A lower bound worked in full for triplet H₂BB with B2–H1 at 2.4 Å, (4e, 4o)

The model geometry, chosen for the triplet, is planar C2v, with these bond lengths in Å: B1–B2 1.60; B2–H1, B2–H2 1.21. Angle: H1–B2–H2 122°. From there B2–H1 is set to 2.4 Å, the pieces moving rigidly. H is the Coulomb Hamiltonian of 4 electrons in the 4 natural orbitals of a ³A″ CASSCF/cc-pVDZ solution, with 4 inner orbitals (4 a′) kept full.

Orbitals (Cs labels; main atomic weights):
1 (a′): σ(B2–H1); H1 1s 52%, B2 2p 34%
2 (a′): on B1; B1 2p 60%, B1 2s 36%
3 (a″): π(B1–B2); B1 2p 72%, B2 2p 28%
4 (a′): σ*(B2–H1); H1 1s 47%, B2 2p 35%

With E_pq = Σ_σ a†_pσ a_qσ, and leaving out the constant energy of the nuclei and inner orbitals, H = Σ h_pq E_pq + ½ Σ (pq|rs)(E_pq E_rs − δ_qr E_ps). The integrals below, rounded to whole millihartrees (mEh), define this finite model, whose lower bounds say nothing about the continuum. Those not related to them by permutation symmetry are zero.
h₁₁ = −1154, h₂₂ = −1175, h₃₃ = −1136, h₄₄ = −1030, h₁₂ = −24, h₁₄ = −59, h₂₄ = −7
(11|11) = 405, (22|22) = 517, (33|33) = 391, (44|44) = 421, (11|22) = 189, (11|33) = 224, (11|44) = 404, (22|33) = 369, (22|44) = 204, (33|44) = 242
(12|12) = 7, (13|13) = 5, (14|14) = 151, (23|23) = 30, (24|24) = 8, (34|34) = 6
(11|12) = −18, (11|14) = −50, (11|24) = 20, (12|14) = 18, (12|22) = 28, (12|24) = −2, (12|33) = 16, (12|44) = −17, (13|23) = 5, (13|34) = 5, (14|22) = 50, (14|24) = −16, (14|33) = 69, (14|44) = −39, (22|24) = −27, (23|34) = 1, (24|33) = −14, (24|44) = 19

Enclose its lowest triplet energy E by a trial state and a certificate short enough to check.

Energy bounds are rounded outwards (lower ones down, upper ones up), and floors on eigenvalues and the certificate's constant are rounded down. Gaps come from the printed energies.

The determinant Φ with occupations |2110⟩ and parallel open spins has E₀ = 2h₁₁ + h₂₂ + h₃₃ + (11|11) + 2(11|22) + 2(11|33) + (22|33) − (12|12) − (13|13) − (23|23) = −3061. These orthogonal functions have its spin:
E₄₁²Φ/2, with coupling to Φ (14|14) = 151, lies −2h₁₁ + 2h₄₄ − (11|11) + (44|44) − 2(11|22) − 2(11|33) + 2(22|44) + 2(33|44) + (12|12) + (13|13) − (24|24) − (34|34) = 328 above it
E₂₁E₄₁Φ, with coupling to Φ (12|14) = 18, lies −2h₁₁ + h₂₂ + h₄₄ − (11|11) + (22|22) − 2(11|22) − 2(11|33) + (22|33) + 2(22|44) + (33|44) + (12|12) + (13|13) − (24|24) − (34|34) = 406 above it
E₄₁E₄₂Φ, with coupling to Φ (14|24) = −16
On Φ and these, H − E₀ has the lower triangle [0; 151, 328; 18, −29, 406; −16, 31, 2, 486]. The coefficients 1, −0.4, −0.06, 0.05 give E ≤ −3061 − 72.0474/1.1661 ≤ −3122.78. Full CI, which is numerically exact, gives E ≤ −3123.631, so the correlation energy E₀ − E is 62.631 mEh.

On 4 electrons, H is a sum over pairs of K = (h + h′)/3 + v, where h and h′ act on the pair's two electrons and v is their repulsion. A triplet has on average 2 singlet and 4 triplet pairs. Each costs at least K's lowest eigenvalue for its spin (the D condition). The normalized pair 11 has 2×(−1154)/3 + 405 = −364.3, and 12 has (−1154 − 1175)/3 + 189 ± 7. Here are K's blocks, as rounded lower triangles, each with a floor on its eigenvalues that was proved by exact elimination.
Singlet 11, 12, 14, 22, 24, 33, 44: [−364.3; −36.8, −580.3; −98.5, 35.7, −173.0; 7.0, 28.3, −2.8, −266.3; 25.5, 28.3, −41.0, −41.5, −523.0; 5.0, 7.1, 7.1, 30.0, 1.4, −366.3; 151.0, −22.6, −83.0, 8.0, 23.6, 6.0, −265.7] ≥ −608.3
Singlet 13, 23, 34: [−534.3; 13.0, −371.3; 54.3, −15.3, −474.0] ≥ −568.2
Triplet 12, 14, 24: [−594.3; −0.3, −475.0; −32.3, −9.0, −539.0] ≥ −609.4
Triplet 13, 23, 34: [−544.3; 3.0, −431.3; −44.3, 17.3, −486.0] ≥ −569.2
So E ≥ −2×608.3 − 4×609.4 = −3654.2, a gap of 847% of the correlation energy.

Holes give the Q condition. The full shell has the Fock elements F₁₁ = −1154 + 405 + 2×189 − 7 + 2×224 − 5 + 2×404 − 151 = 722, F₂₂ = −1175 + 517 + 2×189 − 7 + 2×369 − 30 + 2×204 − 8 = 821, F₃₃ = −1136 + 391 + 2×224 − 5 + 2×369 − 30 + 2×242 − 6 = 884, F₄₄ = −1030 + 421 + 2×404 − 151 + 2×204 − 8 + 2×242 − 6 = 926, F₁₂ = −5, F₁₄ = 87 and F₂₄ = −22, and the energy tr(h + F) = −1142. Its 4 holes have −F for h and the same repulsion, and form 2 singlet and 4 triplet pairs.
Singlet 11, 12, 14, 22, 24, 33, 44: [−76.3; −23.1, −318.3; −111.7, 45.3, 5.7; 7.0, 42.0, −2.8, −30.3; 25.5, 19.0, −31.3, −27.8, −370.3; 5.0, 7.1, 7.1, 30.0, 1.4, −198.3; 151.0, −22.6, −96.2, 8.0, 37.2, 6.0, −196.3] ≥ −392.8
Singlet 13, 23, 34: [−306.3; 22.7, −169.3; 45.0, −5.7, −355.3] ≥ −383.4
Triplet 12, 14, 24: [−332.3; 9.3, −296.3; −23.0, 0.7, −386.3] ≥ −395.0
Triplet 13, 23, 34: [−316.3; 12.7, −229.3; −35.0, 7.7, −367.3] ≥ −386.2
So E ≥ −1142 − 2×392.8 − 4×395.0 = −3507.6, a gap of 613%.

Subtracting squares first does better. Let γ_pq = ⟨E_pq⟩ and Γ_pq,rs = Σ_στ ⟨a†_pσ a†_qτ a_sτ a_rσ⟩ = Γ_qp,sr = Γ_rs,pq in a real state, so that ⟨H⟩ = Σ h_pq γ_pq + ½ Σ (pr|qs) Γ_pq,rs. ‖B‖² is ⟨B†B⟩ summed over any spin components, and P†_pq = a†_p↑a†_q↓ + a†_q↑a†_p↓ (one term if p = q).
s₁ = ‖P†₁₁ + 0.43P†₄₄ − 0.42P†₁₄ + 0.13P†₂₄‖² = 1.5715 − 1.1764γ₁₁ − 0.0169γ₂₂ − 0.3782γ₄₄ + 0.1092γ₁₂ + 1.2012γ₁₄ − 0.1118γ₂₄ + 0.5Γ₁₁,₁₁ + 0.1764Γ₁₄,₁₄ + 0.1764Γ₁₄,₄₁ + 0.0169Γ₂₄,₂₄ + 0.0169Γ₂₄,₄₂ + 0.09245Γ₄₄,₄₄ − 0.84Γ₁₁,₁₄ + 0.26Γ₁₁,₂₄ + 0.43Γ₁₁,₄₄ − 0.1092Γ₁₄,₂₄ − 0.1092Γ₁₄,₄₂ − 0.3612Γ₁₄,₄₄ + 0.1118Γ₂₄,₄₄
s₂ = ‖E₂₂ − 0.59E₄₄ − 0.51E₁₁ + 0.31E₁₂‖² = 0.2601γ₁₁ + 1.0961γ₂₂ + 0.3481γ₄₄ − 0.3162γ₁₂ + 0.2601Γ₁₁,₁₁ − 1.02Γ₁₂,₁₂ + 0.0961Γ₁₂,₂₁ + 0.6018Γ₁₄,₁₄ + Γ₂₂,₂₂ − 1.18Γ₂₄,₂₄ + 0.3481Γ₄₄,₄₄ − 0.3162Γ₁₁,₁₂ + 0.62Γ₁₂,₂₂ − 0.3658Γ₁₄,₂₄
s₃ = ‖−0.5E₄₄ − 0.49E₁₁ − 0.12E₂₄ + 1‖² = 1 − 0.7399γ₁₁ − 0.7356γ₄₄ − 0.24γ₂₄ + 0.2401Γ₁₁,₁₁ + 0.49Γ₁₄,₁₄ + 0.0144Γ₂₄,₄₂ + 0.25Γ₄₄,₄₄ + 0.1176Γ₁₂,₁₄ + 0.12Γ₂₄,₄₄
s₄ = ‖P†₁₁ − 0.75P†₁₄ + 0.43P†₄₄ − 0.3P†₁₂‖² = 2.4899 − 1.6525γ₁₁ − 0.09γ₂₂ − 0.7474γ₄₄ + 0.6γ₁₂ + 2.145γ₁₄ − 0.45γ₂₄ + 0.5Γ₁₁,₁₁ + 0.09Γ₁₂,₁₂ + 0.09Γ₁₂,₂₁ + 0.5625Γ₁₄,₁₄ + 0.5625Γ₁₄,₄₁ + 0.09245Γ₄₄,₄₄ − 0.6Γ₁₁,₁₂ − 1.5Γ₁₁,₁₄ + 0.43Γ₁₁,₄₄ + 0.45Γ₁₂,₁₄ + 0.45Γ₁₂,₄₁ − 0.258Γ₁₂,₄₄ − 0.645Γ₁₄,₄₄
s₅ = ‖E₁₄ + 0.42E₄₁ + 0.32E₃₃ − 0.29E₂₂‖² = 0.1764γ₁₁ + 0.0841γ₂₂ + 0.1024γ₃₃ + γ₄₄ + 1.1764Γ₁₄,₄₁ + 0.0841Γ₂₂,₂₂ − 0.1856Γ₂₃,₂₃ + 0.1024Γ₃₃,₃₃ + 0.84Γ₁₁,₄₄ − 0.8236Γ₁₂,₄₂ + 0.9088Γ₁₃,₄₃
s₆ = ‖P†₂₂ + 0.22P†₃₃ + 0.08P†₁₂‖² = 1.0612 − 0.0064γ₁₁ − 1.0064γ₂₂ − 0.0484γ₃₃ − 0.16γ₁₂ + 0.0064Γ₁₂,₁₂ + 0.0064Γ₁₂,₂₁ + 0.5Γ₂₂,₂₂ + 0.0242Γ₃₃,₃₃ + 0.16Γ₁₂,₂₂ + 0.0352Γ₁₂,₃₃ + 0.22Γ₂₂,₃₃
s₇ = ‖P†₁₄ + 0.36P†₁₁ + 0.13P†₄₄ + 0.05P†₂₄‖² = 2.1515 − 1.1296γ₁₁ − 0.0025γ₂₂ − 1.0194γ₄₄ − 0.1γ₁₂ − 0.98γ₁₄ − 0.013γ₂₄ + 0.0648Γ₁₁,₁₁ + Γ₁₄,₁₄ + Γ₁₄,₄₁ + 0.0025Γ₂₄,₂₄ + 0.0025Γ₂₄,₄₂ + 0.00845Γ₄₄,₄₄ + 0.72Γ₁₁,₁₄ + 0.036Γ₁₁,₂₄ + 0.0468Γ₁₁,₄₄ + 0.1Γ₁₄,₂₄ + 0.1Γ₁₄,₄₂ + 0.26Γ₁₄,₄₄ + 0.013Γ₂₄,₄₄
s₈ = ‖P†₁₃ + 0.9P†₂₃ + 0.3P†₃₄‖² = 3.8 − γ₁₁ − 0.81γ₂₂ − 1.9γ₃₃ − 0.09γ₄₄ − 1.8γ₁₂ − 0.6γ₁₄ − 0.54γ₂₄ + Γ₁₃,₁₃ + Γ₁₃,₃₁ + 0.81Γ₂₃,₂₃ + 0.81Γ₂₃,₃₂ + 0.09Γ₃₄,₃₄ + 0.09Γ₃₄,₄₃ + 1.8Γ₁₃,₂₃ + 1.8Γ₁₃,₃₂ + 0.6Γ₁₃,₃₄ + 0.6Γ₁₃,₄₃ + 0.54Γ₂₃,₃₄ + 0.54Γ₂₃,₄₃
s₉ = ‖P†₁₄ + 0.6P†₁₁ + 0.23P†₄₄ − 0.19P†₁₂‖² = 2.4851 − 1.3961γ₁₁ − 0.0361γ₂₂ − 1.0529γ₄₄ + 0.228γ₁₂ − 1.66γ₁₄ + 0.38γ₂₄ + 0.18Γ₁₁,₁₁ + 0.0361Γ₁₂,₁₂ + 0.0361Γ₁₂,₂₁ + Γ₁₄,₁₄ + Γ₁₄,₄₁ + 0.02645Γ₄₄,₄₄ − 0.228Γ₁₁,₁₂ + 1.2Γ₁₁,₁₄ + 0.138Γ₁₁,₄₄ − 0.38Γ₁₂,₁₄ − 0.38Γ₁₂,₄₁ − 0.0874Γ₁₂,₄₄ + 0.46Γ₁₄,₄₄
s₁₀ = ‖P†₃₃ + 0.51P†₁₂ − 0.26P†₂₂‖² = 1.5878 − 0.2601γ₁₁ − 0.3277γ₂₂ − γ₃₃ + 0.2652γ₁₂ + 0.2601Γ₁₂,₁₂ + 0.2601Γ₁₂,₂₁ + 0.0338Γ₂₂,₂₂ + 0.5Γ₃₃,₃₃ − 0.2652Γ₁₂,₂₂ + 1.02Γ₁₂,₃₃ − 0.26Γ₂₂,₃₃

In ⟨H⟩ − 95s₁ − 18s₂ − 249.9s₃ − 74s₄ − 14s₅ − 117.5s₆ − 16s₇ − 8.3s₈ − 15s₉ − 3.8s₁₀, these coefficients change:
constant: −1.5715×95 − 249.9 − 2.4899×74 − 1.0612×117.5 − 2.1515×16 − 3.8×8.3 − 2.4851×15 − 1.5878×3.8 ≥ −817.42
γ₁₁: −1154 + 1.1764×95 − 0.2601×18 + 0.7399×249.9 + 1.6525×74 − 0.1764×14 + 0.0064×117.5 + 1.1296×16 + 8.3 + 1.3961×15 + 0.2601×3.8 ≈ −693.15
γ₂₂: −1175 + 0.0169×95 − 1.0961×18 + 0.09×74 − 0.0841×14 + 1.0064×117.5 + 0.0025×16 + 0.81×8.3 + 0.0361×15 + 0.3277×3.8 ≈ −1060.84
γ₃₃: −1136 − 0.1024×14 + 0.0484×117.5 + 1.9×8.3 + 3.8 ≈ −1112.18
γ₄₄: −1030 + 0.3782×95 − 0.3481×18 + 0.7356×249.9 + 0.7474×74 − 14 + 1.0194×16 + 0.09×8.3 + 1.0529×15 ≈ −742.35
γ₁₂: −48 − 0.1092×95 + 0.3162×18 − 0.6×74 + 0.16×117.5 + 0.1×16 + 1.8×8.3 − 0.228×15 − 0.2652×3.8 ≈ −66.17
γ₁₄: −118 − 1.2012×95 − 2.145×74 + 0.98×16 + 0.6×8.3 + 1.66×15 ≈ −345.28
γ₂₄: −14 + 0.1118×95 + 0.24×249.9 + 0.45×74 + 0.013×16 + 0.54×8.3 − 0.38×15 ≈ 88.89
Γ₁₁,₁₁: 202.5 − 0.5×95 − 0.2601×18 − 0.2401×249.9 − 0.5×74 − 0.0648×16 − 0.18×15 ≈ 49.58
Γ₁₂,₁₂: 189 + 1.02×18 − 0.09×74 − 0.0064×117.5 − 0.0361×15 − 0.2601×3.8 ≈ 198.42
Γ₁₂,₂₁: 7 − 0.0961×18 − 0.09×74 − 0.0064×117.5 − 0.0361×15 − 0.2601×3.8 ≈ −3.67
Γ₁₃,₁₃: 224 − 8.3 = 215.7
Γ₁₃,₃₁: 5 − 8.3 = −3.3
Γ₁₄,₁₄: 404 − 0.1764×95 − 0.6018×18 − 0.49×249.9 − 0.5625×74 − 16 − 15 ≈ 181.33
Γ₁₄,₄₁: 151 − 0.1764×95 − 0.5625×74 − 1.1764×14 − 16 − 15 ≈ 45.15
Γ₂₂,₂₂: 258.5 − 18 − 0.0841×14 − 0.5×117.5 − 0.0338×3.8 ≈ 180.44
Γ₂₃,₂₃: 369 + 0.1856×14 − 0.81×8.3 ≈ 364.88
Γ₂₃,₃₂: 30 − 0.81×8.3 ≈ 23.28
Γ₂₄,₂₄: 204 − 0.0169×95 + 1.18×18 − 0.0025×16 ≈ 223.59
Γ₂₄,₄₂: 8 − 0.0169×95 − 0.0144×249.9 − 0.0025×16 ≈ 2.76
Γ₃₃,₃₃: 195.5 − 0.1024×14 − 0.0242×117.5 − 0.5×3.8 ≈ 189.32
Γ₃₄,₃₄: 242 − 0.09×8.3 ≈ 241.25
Γ₃₄,₄₃: 6 − 0.09×8.3 ≈ 5.25
Γ₄₄,₄₄: 210.5 − 0.09245×95 − 0.3481×18 − 0.25×249.9 − 0.09245×74 − 0.00845×16 − 0.02645×15 ≈ 125.6
Γ₁₁,₁₂: −36 + 0.3162×18 + 0.6×74 + 0.228×15 ≈ 17.51
Γ₁₁,₁₄: −100 + 0.84×95 + 1.5×74 − 0.72×16 − 1.2×15 = 61.28
Γ₁₁,₂₄: 36 − 0.26×95 − 0.036×16 ≈ 10.72
Γ₁₁,₄₄: 151 − 0.43×95 − 0.43×74 − 0.84×14 − 0.0468×16 − 0.138×15 ≈ 63.75
Γ₁₂,₁₄: 40 − 0.1176×249.9 − 0.45×74 + 0.38×15 ≈ −16.99
Γ₁₂,₂₂: 56 − 0.62×18 − 0.16×117.5 + 0.2652×3.8 ≈ 27.05
Γ₁₂,₃₃: 10 − 0.0352×117.5 − 1.02×3.8 ≈ 1.99
Γ₁₂,₄₁: 36 − 0.45×74 + 0.38×15 = 8.4
Γ₁₂,₄₂: 100 + 0.8236×14 ≈ 111.53
Γ₁₂,₄₄: −32 + 0.258×74 + 0.0874×15 ≈ −11.6
Γ₁₃,₂₃: 32 − 1.8×8.3 = 17.06
Γ₁₃,₃₂: 10 − 1.8×8.3 = −4.94
Γ₁₃,₃₄: 10 − 0.6×8.3 = 5.02
Γ₁₃,₄₃: 138 − 0.9088×14 − 0.6×8.3 ≈ 120.3
Γ₁₄,₂₄: −34 + 0.1092×95 + 0.3658×18 − 0.1×16 ≈ −18.64
Γ₁₄,₄₂: −32 + 0.1092×95 − 0.1×16 ≈ −23.23
Γ₁₄,₄₄: −78 + 0.3612×95 + 0.645×74 − 0.26×16 − 0.46×15 ≈ −7.02
Γ₂₂,₃₃: 30 − 0.22×117.5 + 0.26×3.8 ≈ 5.14
Γ₂₃,₃₄: 2 − 0.54×8.3 ≈ −2.48
Γ₂₃,₄₃: −28 − 0.54×8.3 ≈ −32.48
Γ₂₄,₄₄: 38 − 0.1118×95 − 0.12×249.9 − 0.013×16 ≈ −2.82
Sharing each, unrounded, among its equal moments gives new integrals, and a new K.
Singlet 11, 12, 14, 22, 24, 33, 44: [−362.94; −3.21, −389.92; −38.05, 10.52, −252.02; 7.00, 3.53, −2.83, −346.34; 7.58, −3.78, −31.96, −17.23, −374.71; 5.00, 1.41, 7.07, 5.14, 1.41, −362.81; 63.75, −8.20, −86.35, 8.00, 18.96, 6.00, −243.69] ≥ −391.11
Singlet 13, 23, 34: [−389.38; −4.97, −336.19; 5.11, −2.67, −371.67] ≥ −391.07
Triplet 12, 14, 24: [−382.57; 2.12, −342.32; −0.22, −8.74, −380.23] ≥ −382.78
Triplet 13, 23, 34: [−382.78; −0.03, −382.74; −0.09, 0.19, −382.18] ≥ −382.80
So E ≥ −817.42 − 2×391.11 − 4×382.80 = −3130.84, a gap of 12%, and with the short trial state −3130.84 ≤ E ≤ −3122.78.

What each square buys, with the weights optimized afresh each time:
square | E ≥ with those up to it | E ≥ with all but it
s₁ | −3438 | −3172.9
s₂ | −3234.5 | −3137.6
s₃ | −3207.6 | −3200.4
s₄ | −3167.1 | −3192.5
s₅ | −3158.6 | −3148.8
s₆ | −3151.7 | −3156.8
s₇ | −3146.9 | −3133.3
s₈ | −3135.2 | −3146.9
s₉ | −3131.1 | −3135.2
s₁₀ | −3130.6 | −3131.1

A semidefinite program over all squares of aa, a†a† and a†a (DQG) certifies −3125.076 (a gap of 2.3%, in 0.02 s). Adding T1 and T2′, the sums of two squares of cubic operators whose three-electron terms cancel, gives −3123.634 (a gap of 0.0048%, in 0.06 s).